Entropy of multiple bonds with restricted valence on the square lattice

Each edge of the infinite square lattice has a bond order from 0 to 3, and the four orders at a vertex must sum to 2, 3, 4, 5 or 6. All such assignments have weight 1. Bound κ = lim Z^(1/N), where Z sums these weights on a rectangle of N vertices, with the outgoing edges free. The entropy per vertex is ln κ.

Bounds are rounded outwards (lower ones down, upper ones up), and the gaps between them come from the printed numbers.

Let λₙ and μₙ be the growth factors of Z per row on an open strip and on a cylinder, with rows of n vertices. Building Z column by column instead uses a matrix S that is symmetric, because the weights are mirror symmetric. Rayleigh's principle for S, with half of a strip as trial vector, gives κ^(n−m) ≥ λₙ/λₘ for even m < n, and tr Sⁿ gives κⁿ ≤ μₙ for even n (Calkin–Wilf).

Each growth factor is the top eigenvalue of a transfer matrix T, in which a row stands for the n edges that lead to the next. Rows equivalent under spatial symmetry form one class. Entry (i, j) sums the weights of all rows of class j that can follow one of class i. Rows that are forbidden, or that nothing can follow, are left out.

With no vertices a row is one free edge, so λ₀ = 4.
Strip of 1, on 0, 1, 2, 3: T = [13 14 13 10; 14 13 10 6; 13 10 6 3; 10 6 3 1] maps (20, 18, 14, 9) to (784, 708, 551, 359), so 784/20 ≤ λ₁ ≤ 359/9. Numerically, λ₁ ≈ 39.330.
Strip of 2, on 00, 01, 02, 03, 11, 12, 13, 22, 23, 33: T = [45 92 80 58 50 92 70 45 72 30; 46 90 75 51 46 80 57 36 53 20; 40 75 61 43 35 57 40 23 32 11; 29 51 43 32 21 33 23 12 15 4; 50 92 70 42 45 72 46 30 40 14; 46 80 57 33 36 53 32 20 25 8; 35 57 40 23 23 32 18 11 12 3; 45 72 46 24 30 40 22 14 16 5; 36 53 32 15 20 25 12 8 8 2; 30 40 22 8 14 16 6 5 4 1] maps (53, 48, 37, 24, 45, 36, 24, 30, 21, 15) to (21707, 19568, 15123, 9764, 18335, 14720, 9869, 12268, 8522, 6115), so 8522/21 ≤ λ₂ ≤ 9869/24. Numerically, λ₂ ≈ 408.38.
Cylinder of 2, joined both ways round, on 00, 01, 02, 03, 11, 12, 13, 22, 23, 33: T = [13 24 20 14 14 24 18 13 20 10; 12 24 19 12 12 22 15 10 16 6; 10 19 16 10 9 15 12 6 9 3; 7 12 10 10 5 8 6 3 4 1; 14 24 18 10 13 20 12 10 12 6; 12 22 15 8 10 16 9 6 9 3; 9 15 12 6 6 9 7 3 4 1; 13 20 12 6 10 12 6 6 6 3; 10 16 9 4 6 9 4 3 4 1; 10 12 6 2 6 6 2 3 2 1] maps (54, 48, 36, 22, 47, 38, 25, 33, 24, 19) to (6001, 5351, 4012, 2437, 5179, 4194, 2783, 3701, 2658, 2102), so 5179/47 ≤ μ₂ ≤ 3701/33. Numerically, μ₂ ≈ 111.06.

Each eigenvalue lies between a Rayleigh quotient and the largest ratio (Tv)ᵢ/vᵢ of a positive vector (Collatz–Wielandt), and what follows uses those enclosures unrounded, or the exact values. The table takes the best m, and gives the least gap so far in ln κ over the entropy, Δ ≈ 2.34 per vertex. The time at n = 5 includes finding μ₅.
n | m | κ ≥ | κ ≤ | gap/Δ | time
1 | 0 | 9.8325 | – | – | <0.01 s
2 | 0 | 10.1042 | 10.5385 | 1.8% | <0.01 s
3 | 2 | 10.3231 | – | 0.88% | <0.01 s
4 | 2 | 10.3272 | 10.3360 | 0.036% | 0.01 s
5 | 4 | 10.3303 | – | 0.024% | 0.05 s
6 | 4 | 10.33039 | 10.33068 | 0.0012% | 0.2 s
7 | 6 | 10.33044 | – | 0.00099% | 0.2 s
8 | 6 | 10.330447 | 10.330461 | 5.8×10⁻⁵% | 4 s
9 | 8 | 10.330448 | – | 5.4×10⁻⁵% | 5 s

Parity matters here: λ₂/λ₁ = 10.383 exceeds κ and μ₃^(1/3) = 10.299 is below κ. The trial vector may also weight the states 0, 1, 2, 3 along each side of the strip: (5, 5, 4, 3) lifts √(λ₂/λ₀) from 10.1042 to 10.3181, and (2, 2, 2, 1) lifts √(λ₄/λ₂) from 10.327251 to 10.330362.

Altogether 10.330448 ≤ κ ≤ 10.330461, so 2.3350956 ≤ ln κ ≤ 2.3350970. With activities exp(∓0.005/2) for state 3, μ₈ gives κ ≤ 10.325005 and κ ≤ 10.335928. By convexity, with κ ≥ 10.330448, its share ρ of the edges obeys 0.10540 ≤ ρ ≤ 0.10607.